Ground-state phase diagram of the Ising model on the compressed body-centred tetragonal lattice

The infinite compressed body-centred tetragonal lattice consists of the integer points (x, y, z) with all three coordinates even or all odd, with metric R² = 2x² + 2y² + z². Each site has a spin σ = ±1, and H = Σ J σᵢσⱼ, counting each pair once, with couplings labelled by symmetry class.

class | R² | example | pairs per site
1 | 4 | (0,0,0) to (0,0,2) | 1
2 | 5 | (0,0,0) to (1,1,1) | 4
3 | 8 | (0,0,0) to (2,0,0) | 2
6′ | 16 | (0,0,0) to (0,0,4), Δz = ±4 | 1

Bound the ground-state energy per site, E₀, for all real J₁, J₂, J₃ and J₆′.

With spatial averages C = ⟨σᵢσⱼ⟩, the energy per site is E = J₁C₁ + 4J₂C₂ + 2J₃C₃ + J₆′C₆′. An inequality that holds in every state of a small cluster can be averaged over all the cluster's symmetry images. That makes it a linear constraint on these moments in any configuration, periodic or not. Below, a, b, c, … are the values on a cluster's sites, in order, and brackets give the classes of their pairs.

On the straight row a (0,0,−2), b (0,0,0), c (0,0,2) [ab, bc in class 1; ac in 6′], ⟨(a−b+c)²⟩ = 3 − 4C₁ + 2C₆′ ≥ 1, as the sum is odd, so L₁ = 1 − 2C₁ + C₆′ ≥ 0.
On the triangle a (0,0,0), b (2,0,0), c (1,1,1) [ac, bc in 2; ab in 3], (a+b−c)² ≥ 1 gives L₂ = 1 − 2C₂ + C₃ ≥ 0.
On the sites of L₂, (a+b+c)² ≥ 1 gives L₃ = 1 + 2C₂ + C₃ ≥ 0.
On (0,0,0), (1,1,1), (0,0,2) [ac in 1; ab, bc in 2], (a−b+c)² ≥ 1 gives L₄ = 1 + C₁ − 2C₂ ≥ 0.
On the sites of L₄, (a+b+c)² ≥ 1 gives L₅ = 1 + C₁ + 2C₂ ≥ 0.
On the sites of L₁, (a+b+c)² ≥ 1 gives L₆ = 1 + 2C₁ + C₆′ ≥ 0.
On (0,0,−2), (2,0,0), (0,0,2) [ab, bc in a further class 4, with R² = 12; ac in 6′], (a−b+c)² ≥ 1 gives 1 + C₆′ − 2C₄ ≥ 0. On a (0,0,0), b (2,0,0), c (1,−1,1), d (1,1,1), e (0,0,2) [ae in 1; ac, ad, bc, bd, ce, de in 2; ab, cd in 3; be in 4], ⟨(a+b−c−d+e)²⟩ = 5 + 2C₁ − 12C₂ + 4C₃ + 2C₄ ≥ 1, so 2 + C₁ − 6C₂ + 2C₃ + C₄ ≥ 0. Adding these two with weights 1 and 2 cancels C₄ and leaves L₇ = 5 + 2C₁ − 12C₂ + 4C₃ + C₆′ ≥ 0.
On (0,0,−2), (2,0,0), (0,0,2) [ab, bc in 4; ac in 6′], (a−b+c)² ≥ 1 gives 1 + C₆′ − 2C₄ ≥ 0. On a (0,0,0), b (2,0,0), c (1,−1,1), d (1,1,1), e (0,0,2) [ae in 1; ac, ad, bc, bd, ce, de in 2; ab, cd in 3; be in 4], ⟨(a+b+c+d+e)²⟩ = 5 + 2C₁ + 12C₂ + 4C₃ + 2C₄ ≥ 1, so 2 + C₁ + 6C₂ + 2C₃ + C₄ ≥ 0. Adding these two with weights 1 and 2 cancels C₄ and leaves L₈ = 5 + 2C₁ + 12C₂ + 4C₃ + C₆′ ≥ 0.

These, with the obvious 1 − C₃ ≥ 0 and 1 − C₆′ ≥ 0, enclose a polytope with 10 vertices. As E is linear, its least value at a vertex bounds E₀ from below.

vertex | k with Lₖ = 0 | C₁ | C₂ | C₃ | C₆′ | E
I | 1, 2, 4, 7 | 1 | 1 | 1 | 1 | J₁ + 4J₂ + 2J₃ + J₆′
II | 1, 2, 3 | 1 | 0 | −1 | 1 | J₁ − 2J₃ + J₆′
III | 1, 3, 5, 8 | 1 | −1 | 1 | 1 | J₁ − 4J₂ + 2J₃ + J₆′
IV | 1, 4, 6, 7 | 0 | 1/2 | 1/2 | −1 | 2J₂ + J₃ − J₆′
V | 1, 5, 6, 8 | 0 | −1/2 | 1/2 | −1 | J₃ − 2J₂ − J₆′
VI | 4, 5, 6 | −1 | 0 | 1 | 1 | 2J₃ + J₆′ − J₁
VII | 2, 3, 4, 5, 6, 7, 8 | −1 | 0 | −1 | 1 | J₆′ − J₁ − 2J₃
VIII | 1, 4, 6 | 0 | 1/2 | 1 | −1 | 2J₂ + 2J₃ − J₆′
IX | 1, 2, 3, 6, 7, 8 | 0 | 0 | −1 | −1 | −2J₃ − J₆′
X | 1, 5, 6 | 0 | −1/2 | 1 | −1 | 2J₃ − 2J₂ − J₆′

Periodic structures realize these:
I: σ = +1 everywhere.
II: σ = −1 only where x − y ≡ 0 mod 4 (2-site cell).
III: σ = −1 only where x ≡ 0 mod 2 (2-site cell).
IV: σ = −1 only where x − z ≡ 0, 2 mod 8 (4-site cell).
V: σ = −1 only where 3x − z ≡ 0, 2 mod 8 (4-site cell).
VI: σ = −1 only where z ≡ 0, 1 mod 4 (4-site cell).
VII: σ = −1 only where x + y + z ≡ 0, 1 mod 4 (4-site cell).
VIII: σ = −1 only where z ≡ 0, 1, 2, 3 mod 8 (8-site cell).
IX: σ = −1 only where 2x + 2y + z ≡ 0, 1, 2, 3 mod 8 (8-site cell).
X: σ = −1 only where z ≡ 0, 1, 3, 6 mod 8 (8-site cell).

As all 10 are realized, the bound is always exact. A realized vertex is a ground state wherever no adjacent vertex (in brackets) is lower, for example:
VIII: J₁ + 2J₂ + 2J₆′ ≥ 0 (I), J₃ ≤ 0 (IV), 2J₆′ ≥ J₁ + 2J₂ (VI), J₂ ≤ 0 (X).
IX: J₁ + 4J₂ + 4J₃ + 2J₆′ ≥ 0 (I), J₁ + 2J₆′ ≥ 0 (II), J₁ + 4J₃ + 2J₆′ ≥ 4J₂ (III), 2J₂ + 3J₃ ≥ 0 (IV), 3J₃ ≥ 2J₂ (V), 2J₆′ ≥ J₁ (VII).
X: J₁ + 2J₆′ ≥ 2J₂ (III), J₃ ≤ 0 (V), 2J₂ + 2J₆′ ≥ J₁ (VI), J₂ ≥ 0 (VIII).

The last table starts from the box in which each moment has its own range, and admits the Lₖ by cluster size. It counts the region's vertices and those that a structure realizes. The searches whose results were kept took 1 s.

inequalities | vertices | realized | relative volume
none | 16 | 2 | 5.82
up to 3 sites | 10 | 8 | 1.03
up to 5 sites | 10 | 10 | 1.00